Gap of a valence-bond solid of spin 1

An infinite chain repeats the sites A, B, C, of spins 1, 1, 1. H = Σhᵢ has P(2) on AB, 2P(2) on BC and 4P(2) on CA, where P(J) projects two neighbours on total spin J. Bound the bulk gap Δ.

All bounds are rounded outwards (lower ones down, upper ones up). The percentage width comes from the printed bounds, as does the percentage after “at least”, which is rounded down.

The ground state Ω has n = 1, 1, 1 spin-½ singlets on AB, BC, CA, which caps J at 1, 1, 1, and is unique by the AKLT argument. With x = Sᵢ·Sᵢ₊₁:
AB: J = 0, 1, 2 has x = −2, −1, 1, so h = (x + 2)(x + 1)/6
BC: J = 0, 1, 2 has x = −2, −1, 1, so h = (x + 2)(x + 1)/3
CA: J = 0, 1, 2 has x = −2, −1, 1, so h = 2(x + 2)(x + 1)/3

Upper bounds. The single mode ΣuᵢSᵢᶻΩ is orthogonal to Ω. Sᵢᶻ raises a bond's total spin J by at most 1, so the bond costs K|uᵢ − uᵢ₊₁|², with K the product of the top J's probability, the mean squared matrix element and the first penalty. Correlations are ⟨SᵢᶻSⱼᶻ⟩ = (Sᵢ+1)(Sⱼ+1)/3 times −n/(n+2) for each bond between.
bond | J: probability | squared element | K | −n/(n+2)
AB | 0: 1/3, 1: 2/3 | 1 → 2: 5/18 | 5/27 | −1/3
BC | 0: 1/3, 1: 2/3 | 1 → 2: 5/18 | 10/27 | −1/3
CA | 0: 1/3, 1: 2/3 | 1 → 2: 5/18 | 20/27 | −1/3
For uᵢ = (−1)ⁱ a cell has energy 140/27 and squared norm 6, so Δ ≤ 70/81. Multiplying uᵢ by 3, 4, −2 on A, B, C changes these to 305/27 and 258/13, so Δ ≤ 0.570. Optimizing a plane wave that alters Ω's matrix-product tensors on 1, 2, 3, 4, 5 sites (6, 18, 48, 132, 366 parameters, 0.9 s) gives Δ ≤ 0.568, 0.5506, 0.54953, 0.54943, 0.54941 at a phase per cell of π. On 4 sites, waves with Sᶻ = 0, 1, 2 give 0.54943, 0.54943, 1.25.

On three sites the penalized spins of the two bonds overlap by 6j symbols. The lowest sectors of h₁ + h₂ with several states in which both bonds can be penalized:
sites | total spin | bond spins | overlaps | least nonzero level
ABC | 1 | 2 × 2 | [[1/6]] | 18E² − 54E + 35 = 0, E = (9 − √11)/6
ABC | 2 | 2 × 2 | [[1/2]] | 2E² − 6E + 3 = 0, E = (3 − √3)/2
BCA | 1 | 2 × 2 | [[1/6]] | 9E² − 54E + 70 = 0, E = (9 − √11)/3
BCA | 2 | 2 × 2 | [[1/2]] | E² − 6E + 6 = 0, E = 3 − √3
CAB | 1 | 2 × 2 | [[1/6]] | 9E² − 45E + 35 = 0, E = (15 − √85)/6
CAB | 2 | 2 × 2 | [[1/2]] | E² − 5E + 3 = 0, E = (5 − √13)/2
Over all sectors, listed or not, the nonzero levels are at least 0.6339 on ABC; 1.2679 on BCA; 0.6972 on CAB. As H² ≥ Σ(hᵢ + hᵢ₊₁)² − Σhᵢ², and h² is at most its largest weight times h, H² ≥ γH holds with γ, set by CA, equal to 1.2679 + 0.6972 − 4, which is not positive.

Lower bounds. Let εₘ be the least nonzero level of m consecutive terms with open ends. Terms more than 1 apart commute, so their products are ≥ 0, and ‖h‖ ≤ 4. Squaring the block and adding its translates, as Knabe did, then gives Δ ≥ (mεₘ − 4)/(m − 1), which no length below makes positive. Gosset and Mozgunov's weights j(m + 1 − j) on the terms give (ε₇ − 1/3) at m = 7. More flexibly, a semidefinite program makes Σᵢⱼhᵢhⱼ/(m − |i − j|) − γΣhᵢ/m + Y⊗1 − 1⊗Y ≥ 0 on the block, where Y acts on the excited states of m − 1 terms, within each total spin. Over all translates Y cancels and only distant products are missing, so H² ≥ γH and Δ ≥ γ.
m | largest matrix | εₘ ≥ | its total spin and sites | Gosset–Mozgunov | unknowns in Y | γ | seconds
2 | 3 | 0.6339 | 2, ABC | none | 3 | none | 0.03
3 | 6 | 0.5873 | 2, CABC | none | 21 | 0.472 | 0.1
4 | 15 | 0.5956 | 1, BCABC | none | 138 | 0.5416 | 0.2
5 | 40 | 0.5784 | 2, ABCABC | 0.00762 | 918 | 0.54850 | 0.8
6 | 105 | 0.5664 | 2, CABCABC | 0.142 | 6378 | 0.54900 | 46
7 | 280 | 0.5709 | 1, BCABCABC | 0.237 | – | not run | 0.4

What mattered at m = 5. Each version of that inequality is limited by a worst block state (uncertified), whose products at distance 0, 1, … add up to about the best γ, in units of its energy. With Y = 0 it has 15, 13, 7, 55, 10% of its energy on successive terms, whereas Y forces equal shares, on average over where the block starts.
version | % of its energy in the leading parts of h | products by distance | γ
Y = 0 | AB(2): 70, BC(2): 23, CA(2): 7 | 1.442, −1.115, 0.071, 0.002, 0.0001 | 0.399
no products beyond distance 1 | AB(2): 63, BC(2): 24, CA(2): 13 | 1.624, −1.217 | 0.407
full | AB(2): 73, BC(2): 19, CA(2): 8 | 1.440, −0.950, 0.055, 0.003, 0.0003 | 0.54850

So 0.54900 ≤ Δ ≤ 0.54941, a width of 0.075% of the upper bound. The bound from the best explicit u above is too high by at least 3.7%.